Two strictly correlated electrons in a dome-shaped dot with an exponential core

In the continuous plane, two electrons have a density ρ that is the sum of a part ∝ exp(−2r), holding 1, and a part ∝ (1 − r²/100) for r < 10, holding 1. Pairs at distance d repel with w = 1/d. V is the least mean repulsion of any plan, a joint distribution of the two positions with density ρ.

Bounds on the repulsion are rounded outwards (lower ones down, upper ones up). Gaps come from the printed numbers.

The distance is at most r₁ + r₂, with equality on opposite sides of the centre. Its mean is therefore at most ∫rρ = 1·1 + 1·(16/3) = 19/3, and as w is falling and convex, V ≥ w(∫rρ) ≥ 0.157. Placing the second electron at −r₁ gives V ≤ ∫ρ/(4r) ≤ 0.567. Convexity also makes it best to match small radii with large ones, since swapping partners brings two distances closer together whenever one pair has both larger radii. With N(r) the mean number within r, the optimal plan has N(r₁) = t and N(r₂) = 2 − t, for t uniform in (0, 1). The two radii meet at r = 2.06.

To bound its energy, cut t into K equal slices. Since w is convex, a pair's mean repulsion in a slice is at least w at its mean distance (Jensen), and at most the chord of w there, drawn across all distances that the positions' ranges allow (w at the least, if they are unbounded). For K = 5, with the chords from unrounded radii:
t | inner radius | outer radius | mean distance | repulsion ≥ | ≤
0 to 0.2 | 0 to 0.408 | 7.44 to ∞ | 0.2527 + 8.355 | 0.1161 | 0.1345
0.2 to 0.4 | 0.408 to 0.675 | 6.06 to 7.44 | 0.5410 + 6.733 | 0.1374 | 0.1393
0.4 to 0.6 | 0.675 to 0.976 | 4.75 to 6.06 | 0.821 + 5.41 | 0.1604 | 0.1632
0.6 to 0.8 | 0.976 to 1.38 | 3.33 to 4.75 | 1.17 + 4.05 | 0.1915 | 0.1976
0.8 to 1 | 1.38 to 2.06 | 2.06 to 3.33 | 1.6840 + 2.6486 | 0.2308 | 0.2426

Averaging over the slices, with the last upper bound standing for V in gap/V:
K | V ≥ | V ≤ | gap/V | time
1 | 0.157 | 0.486 | 196% | <0.01 s
2 | 0.165 | 0.217 | 31% | <0.01 s
5 | 0.16724 | 0.17544 | 4.9% | <0.01 s
20 | 0.16767 | 0.16830 | 0.38% | 0.03 s
100 | 0.167700 | 0.167738 | 0.023% | 0.1 s
500 | 0.16770207 | 0.16770462 | 0.0015% | 0.6 s

The dual certificate is the Kantorovich potential u, with u′(r) = w′(r + f), where f is the partner's radius, and u(∞) = 0. Then u(r₁) + u(r₂) − w(d) is greatest on the plan, where it equals 0.383, so V = ∫ρu − 0.383. Uncertified values:
r | N(r) | f | w(r + f) | u(r) | u(f)
0.074 | 0.010 | 9.49 | 0.105 | 0.382 | 0.105
0.18 | 0.052 | 8.7886 | 0.112 | 0.381 | 0.114
0.34 | 0.151 | 7.82 | 0.123 | 0.379 | 0.127
0.54 | 0.299 | 6.73 | 0.138 | 0.376 | 0.145
0.75 | 0.453 | 5.72 | 0.155 | 0.371 | 0.167
0.98 | 0.602 | 4.74 | 0.175 | 0.365 | 0.193
1.3 | 0.766 | 3.58 | 0.205 | 0.353 | 0.235
1.7 | 0.910 | 2.56 | 0.235 | 0.334 | 0.284
2.3 | 1.047 | 1.86 | 0.240 | 0.299 | 0.325
4.1 | 1.305 | 1.148 | 0.191 | 0.214 | 0.359
6.1 | 1.606 | 0.667 | 0.148 | 0.158 | 0.373
7.8 | 1.847 | 0.343 | 0.123 | 0.127 | 0.379